Slowest relaxation of a stirred mixture of 3 species

N particles react by
2A ⇌ A + C, k = 1 forward, 3 back
2A ⇌ 2B, k = 3 forward, 3 back
A + B ⇌ B + C, k = 3 forward, 9 back
A + C ⇌ B + C, k = 2 forward, 2 back
at rates k·nn′/N, or k·n(n − 1)/N for like reactants. Bound the master equation's least nonzero decay rate Δ, over all compositions, as N → ∞.

All bounds are rounded outwards (lower ones down, upper ones up). The percentage width comes from the printed bounds.

Write dp/dt = −Hp/N. Detailed balance holds at A:B:C = 3:3:1, so H is similar to a sum of positive terms hᵢⱼ, one for each pair of particles. Two particles: H = [[8,0,−3,−6,0], [0,3,0,0,−9], [−2,0,5,0,−2], [−6,0,0,6,0], [0,−3,−2,0,11]] on AA,AB,AC,BB,BC; and H = 0 on any other pair. So a pair term has norm at most 14.136.

Upper bounds. The fractions obey a′ = −7a² − 3ab + ac + 6b² + 11bc, b′ = 6a² + 2ac − 6b² − 2bc, c′ = a² + 3ab − 3ac − 9bc. Near an equilibrium, linear observables are eigenfunctions up to an error of order 1/√N, so each nonzero eigenvalue x of the linearized dynamics is at least Δ. Among the species present, its matrix is minus the Jacobian. For absent species it is instead minus the rate matrix of one such particle in that background, which counts as lost when a reaction leaves two of them. For example, by composition A:B:C,
0:0:1 has [[5,−2,0], [−2,11,0], [0,0,0]], x(x² − 16x + 51) = 0, so Δ ≤ 8 − √13 ≤ 4.3945.
3:3:1 has [[50,−38,−36], [−38,38,0], [−12,0,36]]/7, x(7x² − 124x + 456) = 0, so Δ ≤ (62 − 2√163)/7 ≤ 5.210.

Lower bounds. H² sums products of pair terms that coincide (≥ 0), share one particle (T) or are disjoint (R ≥ 0). If T + tR ≥ κH for n particles and some fixed t, averaging over the n-subsets of N particles gives T + tR(n − 3)/(N − 3) ≥ κH(N − 2)/(n − 2). For large N the left side is at most H², so Δ ≥ κ/(n − 2). For n = 3, κ is the least generalized eigenvalue away from the zero mode. On the class of connected states on which H acts:
AAA,AAB,AAC,ABB,ABC,ACC,BBB,BBC,BCC: H = [[24,0,−6,−6,0,0,0,0,0], [0,14,0,0,−12,0,−18,0,0], [−6,0,18,0,−2,−6,0,−6,0], [−18,0,0,12,0,0,0,−18,0], [0,−8,−4,0,19,0,0,−4,−18], [0,0,−2,0,0,10,0,0,−4], [0,−6,0,0,0,0,18,0,0], [0,0,−6,−6,−2,0,0,28,0], [0,0,0,0,−3,−4,0,0,22]], T = [[402,0,−174,−132,6,36,0,144,0], [0,222,12,0,−231,0,−324,36,216], [−174,4,240,60,−30,−90,0,−184,48], [−396,0,180,216,18,0,0,−468,0], [12,−154,−60,12,304,60,108,−100,−486], [12,0,−30,0,10,58,0,0,−64], [0,−108,0,0,54,0,216,0,0], [144,12,−184,−156,−50,0,0,560,36], [0,24,16,0,−81,−64,0,12,250]], κ = 0.5415
So Δ ≥ 0.541.

Lower bounds on Δ as n grows. Knabe's version uses only the n-particle gap ε and the pair term's norm, and the other columns are κ/(n − 2):
n | largest matrix | gap ε of H ≥ | Knabe (ε − 14.136)/(n − 2) | t = 0 | t = 1 | t = 100 | seconds
3 | 9 | 2.015 | none | 0.541 | 0.541 | 0.541 | 0.01
4 | 14 | 4.095 | none | 0.851 | 1.32 | 3.77 | 0.02
5 | 20 | 6.86 | none | 1.00 | 1.81 | 4.24 | 0.02
7 | 35 | 14.46 | 0.0648 | 1.13 | 2.61 | 4.381 | 0.03
10 | 65 | 31.05 | 2.11 | 1.22 | 3.70 | 4.3892 | 0.04
15 | 135 | 59.56 | 3.49 | 1.28 | 4.12 | 4.3914 | 0.09
25 | 350 | 103.6 | 3.88 | 1.32 | 4.24 | 4.3927 | 0.7

So 4.3927 ≤ Δ ≤ 4.3945, a width of 0.041% of the upper bound. A worst state (uncertified) at n = 25, t = 100 has mean composition 4:<1:96%, against 0:0:100% for the best equilibrium above.